At which order in the interaction does each density-matrix bound fail? Formic anhydride (C₂H₂O₃) with C1–O2 at 1.6 Å, (8e, 8o)

The model geometry is planar C2v, with these bond lengths in Å: C1–O1, C2–O3 1.18; C1–O2, C2–O2 1.36; C1–H1, C2–H2 1.10. Angles: C2–O2–C1 123°, O1–C1–O2 128°, H1–C1–O2 107°. Dihedral: C2–O2–C1–O1 0°. From there C1–O2 is set to 1.6 Å, the pieces moving rigidly. H is the Coulomb Hamiltonian of 8 electrons in the 8 active orbitals of a ¹A′ CASSCF/6-31G solution, with 15 inner orbitals (13 a′, 2 a″) kept full. The orbitals listed are the canonical Hartree–Fock orbitals of this H. This finite model is defined by its integrals in double precision, and its lower bounds say nothing about the continuum.

Orbitals (Cs labels; main atomic weights):
1 (a′): σ(C1–O1); O1 2p 50%, C1 2s 35%
2 (a′): σ(C–O, C–H); C1 2p 35%, H1 1s 19%, O2 2p 17%
3 (a′): σ(C1–O2, C1–H1); O2 2p 41%, C1 2p 34%
4 (a″): π(C1–O1); O1 2p 64%, C1 2p 35%
5 (a″): π*(C1–O1); C1 2p 61%, O1 2p 35%
6 (a′): σ*(C1–O2); C1 2s 29%, C1 2p 27%, O2 2p 25%
7 (a′): σ*(C1–H1); H1 1s 49%, C1 2p 33%
8 (a′): σ*(C1–O1); C1 2p 38%, O1 2p 22%, O1 2s 14%, non-valence 13%

The determinant Φ with occupations |22220000⟩ lies at −301.2957 hartree. E is H's lowest singlet eigenvalue, in millihartree (mEh) from there, and −E will be called the correlation energy. Now let F be Φ's Fock operator and H(λ) = F + λ(H − F), with integrals again in double precision. E(λ) is its lowest singlet eigenvalue minus ⟨Φ|H(λ)|Φ⟩. How do the lower bounds on E(λ)/λ² depend on λ?

Energy bounds are rounded outwards (lower ones down, upper ones up). The gaps and percentages that follow come from the printed numbers.

⟨H⟩ is linear in the one- and two-electron density matrices (the moments), so its minimum under conditions that every state obeys is a lower bound, here certified in interval arithmetic. The minimizing moments are called the optimum. With annihilators a, occupations n = a†a and their total N, ⟨B†B⟩ ≥ 0 for any linear combination B of monomials aa (D), a†a† (Q) or a†a (G). For aaa (T1) or a†aa (T2), the three-electron terms cancel in ⟨B†B + BB†⟩ ≥ 0. The moments are spin-invariant, and obey the sum rules ⟨X(N − 8)⟩ = ⟨XS_z⟩ = 0 for X = 1 or a†a.

The orbital energies are −1051, −800, −655, −592, 227, 350, 641, 989 mEh. As λ → 0, E/λ² tends to the MP2 energy. In it, moving electrons i,j → a,b gives −c(x² + y² − xy)/Δ, with the repulsion integrals x = (i,a|j,b) and y = (i,b|j,a), the rise Δ in orbital energies, and c = 1, 2 or 4 orderings of the indices. The largest terms are:
4,4 → 5,5: (4,5|4,5) = 190, so −190²/1638 = −22.0
1,4 → 5,8: (1,5|4,8) = 22 and (1,8|4,5) = 111, so −4×(22² + 111² − 22×111)/2859 = −14.5
2,4 → 5,8: (2,5|4,8) = −6 and (2,8|4,5) = −97, so −4×(6² + 97² − 6×97)/2608 = −13.6
3,3 → 6,6: (3,6|3,6) = 126, so −126²/2010 = −7.9
1,4 → 5,6: (1,5|4,6) = 21 and (1,6|4,5) = 59, so −4×(21² + 59² − 21×59)/2220 = −4.8
1,1 → 8,8: (1,8|1,8) = 122, so −122²/4080 = −3.6
2,3 → 6,7: (2,6|3,7) = −51 and (2,7|3,6) = −22, so −4×(51² + 22² − 51×22)/2446 = −3.2
From unrounded integrals, all terms add up to −102.00 (uncertified).

Bounds on E/λ², from above by the numerically exact full-CI state Ψ, with each gap as a share of that correlation energy. Pauli caps each spin orbital at one electron, and – was not solved.
λ | weight of Φ | upper | D+Pauli | DQ | DG | DQG | DQG+T1 | DQG+T1+T2
1/32 | 0.99996 | −102.59 | −77978 (75909%) | −489 (377%) | −116.85 (14%) | −113.06 (10%) | −104.81 (2.2%) | –
1/16 | 0.99982 | −103.20 | −39571 (38244%) | −488 (373%) | −117.60 (14%) | −113.79 (10%) | −105.42 (2.2%) | –
1/8 | 0.9993 | −104.4610 | −20363 (19393%) | −486 (365%) | −119.16 (14%) | −115.30 (10%) | −106.69 (2.1%) | −104.4628 (0.0017%)
1/4 | 0.9969 | −107.1422 | −10761 (9944%) | −483 (351%) | −122.52 (14%) | −118.59 (11%) | −109.45 (2.2%) | −107.1518 (0.0090%)
1/2 | 0.9861 | −113.2947 | −6042 (5233%) | −483 (326%) | −130.37 (15%) | −126.33 (12%) | −115.97 (2.4%) | −113.3531 (0.052%)
1 | 0.923 | −130.353 | −3569 (2638%) | −518 (297%) | −152.7 (17%) | −148.44 (14%) | −134.97 (3.5%) | −130.782 (0.33%)
2 | 0.251 | −220.53 | −2182 (889%) | −1273 (477%) | −252.1 (14%) | −244.1 (11%) | −230.39 (4.5%) | −223.17 (1.2%)
−1/2 | 0.9908 | −93.8463 | −9739 (10278%) | −526 (460%) | −106.54 (14%) | −103.20 (10%) | −96.40 (2.7%) | −93.8678 (0.023%)
−1 | 0.968 | −87.7180 | −5691 (6388%) | −751 (756%) | −99.95 (14%) | −97.02 (11%) | −91.13 (3.9%) | −87.8185 (0.11%)
seconds at λ = 1 | – | – | 0.2 | 0.2 | 0.3 | 0.3 | 0.7 | 5.4

If a gap in E goes as λᵖ, then doubling λ multiplies the gap in E/λ² by 2ᵖ⁻².
conditions | λ | p
D+Pauli | 1/32 to 1/16 | 2 + log₂(39467.8/77875.41) = 1.0
DQ | 1/32 to 1/16 | 2 + log₂(384.8/386.41) = 2.0
DG | 1/32 to 1/16 | 2 + log₂(14.40/14.26) = 2.0
DQG | 1/32 to 1/16 | 2 + log₂(10.59/10.47) = 2.0
DQG+T1 | 1/32 to 1/16 | 2 + log₂(2.22/2.22) = 2.0
DQG+T1+T2 | 1/8 to 1/4 | 2 + log₂(0.0096/0.0018) = 4.4
To judge by these couplings: D+Pauli fails already at first order; DQ, DG, DQG and DQG+T1 get the second-order (MP2) term wrong; DQG+T1+T2 has an error that falls much faster than λ².

An eigenvalue is the least value of a condition's mean square over B with coefficients of norm 1. These are uncertified, like the moments below (– if above −10⁻⁵).
λ | 1/8 | 1/4 | 1/2 | 1 | 2 | −1/2 | −1
G at the DQ optimum | −0.023 | −0.088 | −0.32 | −1.1 | −3.0 | −0.28 | −2.0
T1 at the DQG optimum | −0.00008 | −0.00032 | −0.0015 | −0.0087 | −0.071 | −0.00099 | −0.0036
T2 at the DQG optimum | −0.00013 | −0.00057 | −0.0026 | −0.014 | −0.10 | −0.0018 | −0.0059

At λ = 1/4, the DQ optimum violates G, for example on orbitals 5 [π*(C1–O1)] and 8 [σ*(C1–O1)]. For B = a†₅↑a₈↑, B†B = (1−n₅↑)n₈↑ = n₈↑ − n₅↑n₈↑ has the rounded mean 0.000 in Ψ, but −0.004 in that optimum.

At λ = 1/4, the DQG optimum violates T1, for example on orbitals 3 [σ(C1–O2, C1–H1)], 6 [σ*(C1–O2)] and 7 [σ*(C1–H1)]. Take B₁ = a₇↑a₆↓a₆↑ and B₂ = a₇↑a₃↓a₃↑ (braces are anticommutators).
rounded mean of | Ψ | DQG
{B₁†, B₁} = n₆↑n₆↓n₇↑ + (1−n₆↑)(1−n₆↓)(1−n₇↑) = 1 − n₆↑ − n₆↓ − n₇↑ + n₆↑n₆↓ + n₆↑n₇↑ + n₆↓n₇↑ | 0.99880 | 0.99904
{B₂†, B₂} = n₃↑n₃↓n₇↑ + (1−n₃↑)(1−n₃↓)(1−n₇↑) | 0.00040 | 0.00029
{B₁†, B₂} = [n₇↑ + (1−n₇↑)]a†₆↑a†₆↓a₃↓a₃↑ = a†₆↑a†₆↓a₃↓a₃↑ | −0.01722 | −0.01898
In the last column the cross term's size exceeds the Cauchy–Schwarz limit √(0.99904×0.00029) = 0.01702. For B = B₁ + 42B₂, ⟨B†B + BB†⟩ = 0.99904 + 1764×0.00029 − 84×0.01898 = −0.08372, against 0.25792 in Ψ.

At λ = 1/4, the DQG optimum violates T2, for example on orbitals 1 [σ(C1–O1)], 2 [σ(C–O, C–H)], 3 [σ(C1–O2, C1–H1)] and 5 [π*(C1–O1)]. Take B₁ = a†₃↓a₅↓a₂↑ and B₂ = a†₃↓a₅↓a₁↑.
rounded mean of | Ψ | DQG
{B₁†, B₁} = n₂↑(1−n₃↓)n₅↓ + (1−n₂↑)n₃↓(1−n₅↓) = n₃↓ − n₂↑n₃↓ + n₂↑n₅↓ − n₃↓n₅↓ | 0.00034 | 0.00012
{B₂†, B₂} = n₁↑(1−n₃↓)n₅↓ + (1−n₁↑)n₃↓(1−n₅↓) | 0.00028 | 0.00005
{B₁†, B₂} = [(1−n₃↓)n₅↓ − n₃↓(1−n₅↓)]a†₂↑a₁↑ = −(n₃↓ − n₅↓)a†₂↑a₁↑ | −0.00007 | −0.00017
In the last column the cross term's size exceeds the Cauchy–Schwarz limit √(0.00012×0.00005) = 0.00008. For B = B₁ + B₂, ⟨B†B + BB†⟩ = 0.00012 + 0.00005 − 2×0.00017 = −0.00017, against 0.00048 in Ψ.

At λ = 2, the DQ optimum violates G, for example on orbitals 4 [π(C1–O1)] and 5 [π*(C1–O1)]. For B = a†₄↑a₅↑, B†B = (1−n₄↑)n₅↑ = n₅↑ − n₄↑n₅↑ has the mean 0.336 in Ψ, but −1.000 in that optimum.

At λ = −1, the DG optimum violates Q, for example on orbitals 2 [σ(C–O, C–H)], 3 [σ(C1–O2, C1–H1)] and 6 [σ*(C1–O2)]. Take B₁ = a†₆↑a†₆↓, B₂ = a†₃↑a†₃↓ and B₃ = a†₂↑a†₂↓.
rounded mean of | Ψ | DG
B₁†B₁ = (1−n₆↑)(1−n₆↓) = 1 − n₆↑ − n₆↓ + n₆↑n₆↓ | 0.9911 | 0.9908
B₂†B₂ = (1−n₃↑)(1−n₃↓) = 1 − n₃↑ − n₃↓ + n₃↑n₃↓ | 0.0032 | 0.0036
B₃†B₃ = (1−n₂↑)(1−n₂↓) = 1 − n₂↑ − n₂↓ + n₂↑n₂↓ | 0.0019 | 0.0017
B₁†B₂ = a₆↓a₆↑a†₃↑a†₃↓ = a†₃↑a†₃↓a₆↓a₆↑ | 0.0460 | 0.0535
B₁†B₃ = a₆↓a₆↑a†₂↑a†₂↓ = a†₂↑a†₂↓a₆↓a₆↑ | 0.0248 | 0.0259
B₂†B₃ = a₃↓a₃↑a†₂↑a†₂↓ = a†₂↑a†₂↓a₃↓a₃↑ | 0.0017 | −0.0010
For B = B₁ − 10B₂ − 9B₃, the last column gives ⟨B†B⟩ = 0.9908 + 100×0.0036 + 81×0.0017 − 20×0.0535 − 18×0.0259 − 180×0.0010 = −0.2277, against 0.4046 in Ψ.

The DQ gap is 17 times the DG gap with repulsion (λ = 1), and 54 times it with attraction (λ = −1).